A dilute two-dimensional Bose gas with three repulsive steps

Spinless bosons fill the plane, with ħ = mass = 1 and a pair potential v(r) that is 36 up to r = 0.1, 25 up to r = 0.4, 4 up to r = 1 and 0 beyond. We bound the ground-state energy per particle, e, in the thermodynamic limit, at the densities n = 0.0001, n = 10⁻⁹, n = 5×10⁻²⁰ and n = 10⁻³¹.

Bounds on e are rounded outwards (lower ones down, upper ones up), and the gaps between them come from the printed numbers. Each k² is rounded down.

Solve ∇²f = vf outwards, with I₀(κr) and K₀(κr), κ = √v: κ = 6 gives f′/f = 1.724 at r = 0.1, κ = 5 gives f′/f = 3.515 at r = 0.4 and κ = 2 gives f′/f = 1.571 at r = 1. Matching ln(r/a) gives the scattering length a = exp(−1/1.571) = 0.5291. Energies marked * are in units of the dilute limit, 2πn/|ln na²|.

Dyson's lemma. If −∇²f + vf = k²f has f > 0 and f′ ≥ 0 up to R, then integrating along rays in the other particles' Voronoi cells gives H ≥ k²X/2, where X counts the particles with a neighbour within R. The others form a packing, so their share is at most 2/(√3 nR²) (Thue), and e ≥ k²(1 − share)/2.

From above, take such an f with f′(b) just above 0, scaled to 1 from b on. Its product over pairs has e = (n/2)∫g(v − ½∇²ln f) (Jackson–Feenberg). The bracket is nonnegative, and as f ≤ 1 the pair distribution obeys g ≤ f²/(1 − h)², with h = n∫(1 − f²). So e ≤ e₂/(1 − h)², where e₂ = (n/2)∫(f′² + vf²).

Quantity | n = 0.0001 | n = 10⁻⁹ | n = 5×10⁻²⁰ | n = 10⁻³¹
na² | 0.0000280 | 2.80×10⁻¹⁰ | 1.40×10⁻²⁰ | 2.80×10⁻³²
R | 150 | 47000 | 6.7×10⁹ | 4.7×10¹⁵
k² | 0.000018 | 8.49×10⁻¹¹ | 1.97×10⁻²¹ | 2.51×10⁻³³
packed share | 0.513 | 0.5227 | 0.5145 | 0.523
e* ≥ | 0.0731 | 0.0709 | 0.0695 | 0.0692
b | 40 | 15000 | 2×10⁹ | 1.5×10¹⁵
h | 0.0605 | 0.03526 | 0.01444 | 0.0100
e₂* | 1.2748 | 1.09790 | 1.04799 | 1.0281
e* ≤ | 1.4443 | 1.1797 | 1.0790 | 1.0490

Cells (Lieb–Yngvason). In Neumann cells of side ℓ, keep a share η of the kinetic energy, with gap Δ = ηπ²/(2ℓ²), and turn the rest into UX, with U = (1 − η)k²/2. In the constant state |0⟩ of p particles, let q be the chance that a pair is within R, and q₀ ≤ 1 its value without walls. Then ⟨X⟩ ≥ x = p(q/q₀)(1 − (1 − q₀)^(p−1)), and counting pairs gives ⟨X²⟩/⟨X⟩ ≤ w = min(p, p(p − 1)q[2 + (p − 2)(4q₀ + (p − 3)q)]/x). Since X ≥ X|0⟩⟨0|X/⟨X⟩, the cell's energy Eₚ is at least the smaller root of E² − (Δ + Uw)E + ΔUx, and E₁ = 0. If Eₚ ≥ μp − c up to a p at which Eₚ ≥ μp, superadditivity extends that to all p, and e ≥ μ − c/(nℓ²). The tables show a few p, and their x, w and Eₚ* use unrounded inputs.

n = 0.0001: ℓ = 140, R = 46, k² = 0.000251 and η = 0.64 give Δ* = 2.69, U* = 0.754 and q = 0.2504. Take μ* = 0.2269.
p | 2 | 3 | 5
x | 0.5008 | 1.248 | 2.987
w | 2.000 | 3.000 | 5.000
Eₚ* | 0.2577 | 0.5784 | 1.138
Eₚ* − μ*p | −0.1961 | −0.1023 | 0.0035
The worst of all p ≤ 5 is p = 1, so e* ≥ 0.2269 − 0.2269/1.96, which certifies 0.111.

n = 10⁻⁹: ℓ = 44000, R = 14000, k² = 1.07×10⁻⁹ and η = 0.5 give Δ* = 4.46, U* = 0.936 and q = 0.2373. Take μ* = 0.3273.
p | 2 | 4 | 6
x | 0.4746 | 2.038 | 3.816
w | 2.000 | 4.000 | 6.000
Eₚ* | 0.3302 | 1.218 | 1.965
Eₚ* − μ*p | −0.3244 | −0.0912 | 0.0012
The worst of all p ≤ 6 is p = 1, so e* ≥ 0.3273 − 0.3273/1.936, which certifies 0.158.

n = 5×10⁻²⁰: ℓ = 6.6×10⁹, R = 2.2×10⁹, k² = 1.93×10⁻²⁰ and η = 0.33 give Δ* = 5.44, U* = 0.941 and q = 0.2565. Take μ* = 0.3754.
p | 2 | 4 | 6
x | 0.5129 | 2.128 | 3.893
w | 2.000 | 4.000 | 6.000
Eₚ* | 0.3781 | 1.395 | 2.257
Eₚ* − μ*p | −0.3727 | −0.1066 | 0.0046
The worst of all p ≤ 6 is p = 1, so e* ≥ 0.3754 − 0.3754/2.178, which certifies 0.203.

n = 10⁻³¹: ℓ = 4.5×10¹⁵, R = 1.5×10¹⁵, k² = 2.55×10⁻³² and η = 0.25 give Δ* = 7.04, U* = 1.11 and q = 0.2565. Take μ* = 0.4637.
p | 2 | 4 | 6
x | 0.5129 | 2.128 | 3.893
w | 2.000 | 4.000 | 6.000
Eₚ* | 0.4539 | 1.697 | 2.783
Eₚ* − μ*p | −0.4735 | −0.1578 | 0.0008
The worst of all p ≤ 6 is p = 2, so e* ≥ 0.4637 − 0.4735/2.025, which certifies 0.229.

Result | n = 0.0001 | n = 10⁻⁹ | n = 5×10⁻²⁰ | n = 10⁻³¹
e* ≥, cells reoptimized for Temple's Ux(Δ − Uw)/(Δ − Ux) | 0.0798 | 0.122 | 0.177 | 0.208
best gap/upper bound | 92% | 87% | 81% | 78%